The first heavy-hole miniband of a Ge/SiGe superlattice with four layers in 13.2 nm

At zero in-plane momentum, a heavy hole's envelope u(z) has H = −(d/dz) p (d/dz) + V, with p = (38.1/m) meV nm² for a relative mass m. These model layers repeat without end:

layer | material | d (nm) | V (meV) | m
1 | Si0.3Ge0.7 | 2 | 210 | 0.22
2 | Ge | 5 | 0 | 0.2
3 | Si0.3Ge0.7 | 1.2 | 210 | 0.22
4 | Ge | 5 | 0 | 0.2

Enclose miniband 1 for all Bloch vectors, in meV.

All bounds are rounded outwards (lower ones down, upper ones up). Widths, gaps and percentages come from the printed bounds.

A free (Neumann) cut lets u jump, so it can only lower the levels. A hard (Dirichlet) one forces u = 0, and can only raise them. Neither leaves any dependence on the Bloch vector. Cutting all four interfaces leaves boxes with levels V + p(jπ/d)², from j = 0 if free and j = 1 if hard. Here p ≈ 173.2, 190.5, 173.2, 190.5 and pπ²/d² ≈ 427, 75.2, 1187, 75.2. Rounded outwards, the free levels start 0, 0 and the hard ones 76, 76.

Cutting through the middles of layers 1 and 3 leaves two wells.

between layers | lowest free levels ≥ | lowest hard levels ≤
1 and 3 | 29.6, 118.8 | 46.2, 184.1
3 and 1 | 29.6, 118.8 | 46.2, 184.1

Sorted, these put miniband 1 in [29.6, 46.2] and miniband 2 above 29.6, which doesn't separate them.

Each level is certified by a count. A layer's solution with end values u and w gives ⟨H − E⟩ = a(u² + w²) − 2buw, where q = √(|E − V|/p), a = pq cot qd and b = pq/sin qd (hyperbolic if E < V). Adding these forms gives an exact Schur complement, a cyclic matrix in which neighbouring interfaces couple by −b (the last by +b if u is antiperiodic). So the levels below E number Σ ⌊qd/π⌋, over layers with E > V, plus that matrix's negative pivots (Wittrick–Williams).

By Floquet theory the bottom of miniband 1 is the first periodic level. At E = 29.6, with p and q unrounded in the later columns:

layer | E − V | q | qd | a | b
1 | −180.4 | 1.0206 | 2.041 | 182.82 | 46.70
2 | 29.6 | 0.3942 | 1.971 | −31.76 | 81.53
3 | −180.4 | 1.0206 | 1.225 | 210.16 | 113.69
4 | 29.6 | 0.3942 | 1.971 | −31.76 | 81.53

From the interface before layer 1, the diagonal is 151.06, 151.06, 178.40, 178.40 and the corner entry −81.53. These rounded entries have pivots 151, 137, 130, 2.0, of the same signs as the exact ones, so the count is 0 + 0 = 0 and the bottom is above 29.6.

The top of miniband 1 is the first antiperiodic level. At E = 33.7:

layer | E − V | q | qd | a | b
1 | −176.3 | 1.0090 | 2.018 | 181.02 | 47.29
2 | 33.7 | 0.4206 | 2.103 | −47.18 | 92.98
3 | −176.3 | 1.0090 | 1.211 | 208.79 | 114.28
4 | 33.7 | 0.4206 | 2.103 | −47.18 | 92.98

From the interface before layer 1, the diagonal is 133.84, 133.84, 161.61, 161.61 and the corner entry 92.98. These rounded entries have pivots 134, 117, 87.8, −0.80, of the same signs as the exact ones, so the count is 0 + 1 = 1 and the top is below 33.7.

Bisecting on the same count gives the levels for each choice of cut:

cut at | bottom ≥ | top ≤ | excess over the last row's width | time
every interface | 0 | 76 | 1814% | –
every barrier | 29.6 | 46.2 | 318% | 0.2 s
middle of layer 1 only | 29.69 | 33.66 | none to these digits | 77 ms on average
middle of layer 2 only | 29.03 | 36.58 | 90% | –
middle of layer 3 only | 29.6 | 39.9 | 159% | –
middle of layer 4 only | 29.03 | 36.58 | 90% | –
no cut | 29.69 | 33.66 | – | 50 ms

With no cut, the bottom is also at most 29.70 and the top at least 33.65, so the width lies in [3.95, 3.97]. Miniband 2 starts in [39.85, 39.86], so the gap above lies in [6.19, 6.21].